Quantum bond vibrations in a C₁₄H₈ skeleton with one four-membered ring and three six-membered rings

In a Su–Schrieffer–Heeger model without Coulomb terms, 14 π electrons in all, each of spin ½, move on 14 carbon atoms, bonded along 1–2–3–4–5–6–1, 3–14–13–11–12–9–10–11, 4–10, 5–7–8–9. The one-electron matrix h has −t on each of the 17 bonds, and each t is the coordinate of its own untruncated oscillator, with the potential (t − 1)²/κ and the quantum ω. In units of an unstrained bond's hopping, κ = 1 and ω = 0.2. Enclose the ground energy E, counted from the free oscillators' zero-point energy.

Bounds are rounded outwards (lower ones down, upper ones up), and both terms of a bond's energy are rounded so as to lower it. The tables' gaps come from the printed numbers.

At t = 1, det(x + h) = x²(x − 1)²(x + 1)²(x − 2)(x + 2)(x² − 3)(x⁴ − 8x² + 9). The occupied Hückel levels are −2.578, −2.000, −1.732, −1.164, −1.000, −1.000, 0, which before rounding give −18.947. A Lewis structure that doubles 1–2, 3–14, 4–10, 5–6, 7–8, 9–12, 11–13, at t = 2, gives E ≤ −7·3 = −21.

At any geometry the electrons' energy is at least −tr|X|, with X = h − μ, and tr|X| ≤ tr(A + XA⁻¹X)/2 for every matrix A > 0. That is quadratic in the t's, so H lies above a set of softened harmonic oscillators. For μ = 0 and a diagonal A, each atom adds −A/2. A bond gains −ct², with c the mean of 1/A on its two atoms, and its ground energy is −c/(1 − κc) + (ω/2)(√(1 − κc) − 1).
A = 2.6, as in McClelland's bound, gives E ≥ −14·1.3 − 17(0.625 + 0.0216) = −29.1922. Better, take A = 2.4 on the eight atoms with two bonds and 2.8 on the six atoms with three bonds:
four bonds of type 2–2: c = 5/12, 1 − κc = 7/12, energy −0.7143 − 0.0237
eight bonds of type 2–3: c = 65/168, 1 − κc = 103/168, energy −0.6311 − 0.0217
five bonds of type 3–3: c = 5/14, 1 − κc = 9/14, energy −0.5556 − 0.0199
So E ≥ −(8·2.4 + 6·2.8)/2 − 4·0.738 − 8·0.6528 − 5·0.5755 = −29.0519.

From above, relaxing the bonds to t = 1 + κp, with p the bond order, moves the levels to −3.92, −3.06, −2.80, −1.89, −1.76, −1.55, −0.50, at an elastic cost of 6.067. From the unrounded levels, that determinant gives E ≤ −24.864, and mixing in states with one phonon and one electron–hole pair gives E ≤ −24.997 (40 ms). The unrounded levels' HOMO–LUMO gap goes from 0 to 0.990. The tables give upper minus lower bound relative to the upper bound's gain over Hückel, here 6.050. The choice A = |X|, with μ at the Fermi level, makes the inequality exact at one geometry. At the relaxed one its diagonal is 2.21, 2.10, 2.47, 2.46, 2.43, 2.08, 2.11, 2.14, 2.34, 2.22, 2.29, 1.80, 2.20, 2.09. The first two rows are worked above, and the last bound is a separate certificate with a full matrix A.
A | E ≥ | gap
a number | −29.1922 | 69%
by number of bonds | −29.0519 | 67%
|X| with every t ≈ 1.55 | no bound: A is singular | undefined
|X| at the relaxed geometry | no bound: the oscillators are unstable | undefined
optimized (40 ms) | −25.697 | 12%

The optimized A leaves frequencies of 0.09 to 0.82 times ω. Against the determinant it loses 0.833, 23% of that in the potential's minimum and 77% in zero-point energy, while the phonon admixture gains 0.133. Uncertified:
bonds | relaxed t | mean t in the lower bound
1–2 | 1.79 | 1.65
1–6 | 1.52 | 1.65
2–3 | 1.46 | 1.57
3–4 | 1.53 | 1.50
3–14 | 1.61 | 1.49
4–5 | 1.46 | 1.50
4–10 | 1.60 | 1.58
5–6 | 1.74 | 1.57
5–7 | 1.34 | 1.49
7–8 | 1.88 | 1.72
8–9 | 1.36 | 1.54
9–10 | 1.13 | 1.39
9–12 | 1.90 | 1.48
10–11 | 1.66 | 1.39
11–12 | 1.08 | 1.48
11–13 | 1.66 | 1.54
13–14 | 1.66 | 1.72

one change | range of relaxed t | E ≥, relaxed A | E ≥, optimized A | E ≤ | gap
ω = 0.03 | as above | unstable | −25.140 | −24.885 | 4.3%
ω = 0.3 | as above | unstable | −26.012 | −25.056 | 16%
ω = 0.5 | as above | unstable | −26.610 | −25.161 | 23%
ω = 1 | as above | unstable | −27.946 | −25.374 | 40%
κ = 0.1 | 1.02 to 1.08 | unstable | −19.766 | −19.545 | 37%
κ = 0.2 | 1.03 to 1.16 | unstable | −20.458 | −20.144 | 26%
κ = 0.3 | 1.04 to 1.25 | unstable | −21.130 | −20.744 | 21%
κ = 1.2 | 1.08 to 2.10 | unstable | −26.994 | −26.229 | 11%
κ = 1.5 | 1.08 to 2.40 | unstable | −28.941 | −28.088 | 9.3%